Five particles with a linear potential in two dimensions: the lowest level of each permutation symmetry

Five particles of equal mass move in the two-dimensional continuum at zero total momentum, with H = Σpᵢ²/2m + Σv(rᵢⱼ) over 10 pairs and v(r) = r. Units are ħ = m = 1. Functions of their positions are sorted by Young diagrams, from the symmetric [5] to the antisymmetric [1,1,1,1,1]. Bound the bottom E of the spectrum for each diagram. Which orderings follow?

Bounds and ranges are rounded outwards (lower ends down, upper ends up). Gaps come from the printed numbers.

Pairs. At zero total momentum H is the sum over pairs of ap² + v with a = 2/5 (Hall–Post), so an even pair is above that operator's lowest even level, and an odd pair above its lowest odd one. These are at least 1.279 and 2.116. On average, even pairs outnumber odd ones by the diagram's content, Σ(column − row).
Stars. H is also half the sum, over each choice of a central particle, of the others moving independently around it in ap² + v with a = 1/4 (Lévy-Leblond). They must fill its levels as if each column of the diagram were one kind of fermion. Let Fₙ be the sum of the lowest n states; labels such as 1p count the levels within a partial wave. A column of length n then contributes [(5 − n)Fₙ + nFₙ₋₁]/2. The lowest states are at or above 1.094 (1s), 1.809 (1p ×2) and 2.312 (2s).
diagram | content | even, odd pairs | pairs: E ≥
[5] | 10 | 10, 0 | 12.79
[4,1] | 5 | 7.5, 2.5 | 14.88
[3,2] | 2 | 6, 4 | 16.13
[3,1,1] | 0 | 5, 5 | 16.97
[2,2,1] | −2 | 4, 6 | 17.81
[2,1,1,1] | −5 | 2.5, 7.5 | 19.06
[1,1,1,1,1] | −10 | 0, 10 | 21.16
Stars beat pairs for none of these; for [1,1,1,1,1] they give 2.5 F₄ ≥ 17.56.

Upper bounds come from one determinant for each column, a product that has exactly that symmetry because the columns fill nested sets of oscillator orbitals, the lowest being exp(−r²/2s), filled in the order x, y, xx, xy, …. With Q quanta, their internal kinetic energy is (Q + 4)/2s, and their potential energy is a sum of Talmi integrals Iₖ, the means of v in the densities r²ᵏ exp(−r²/2s). As v is concave in r², any tangent α + λr² lies above it, and that solvable problem bounds E from the same side (envelope theory). The gap to the best lower bound is relative to the trial state's kinetic energy.
diagram | Q | ⟨V⟩ | s | E ≤ | envelope: E ≤ | gap
[5] | 0 | 10I₀ | 0.467 | 12.85 | 13.93 | 1.4%
[4,1] | 1 | (15/2)I₀ + (5/2)I₁ | 0.501 | 14.98 | 16.16 | 2.0%
[3,2] | 2 | (23/4)I₀ + (7/2)I₁ + (3/4)I₂ | 0.53 | 16.99 | 18.25 | 15%
[3,1,1] | 2 | 5I₀ + 5I₁ | 0.527 | 17.07 | 18.25 | 1.8%
[2,2,1] | 3 | (7/2)I₀ + (11/2)I₁ + I₂ | 0.552 | 19.03 | 20.23 | 19%
[2,1,1,1] | 4 | (19/8)I₀ + (15/2)I₁ − (17/8)I₂ + (9/4)I₃ | 0.577 | 20.80 | 22.11 | 25%
[1,1,1,1,1] | 6 | (79/8)I₁ − (19/4)I₂ + (39/8)I₃ | 0.614 | 24.42 | 25.65 | 40%

What follows. The bounds order 20 of the 21 pairs of diagrams, through chains of these steps: [5] is below [4,1]; [4,1] is below [3,2] and [3,1,1]; [3,2] and [3,1,1] are below [2,2,1]; [2,2,1] is below [2,1,1,1]; [2,1,1,1] is below [1,1,1,1,1]. The step from [5] to [4,1] costs between 2.03 and 2.19.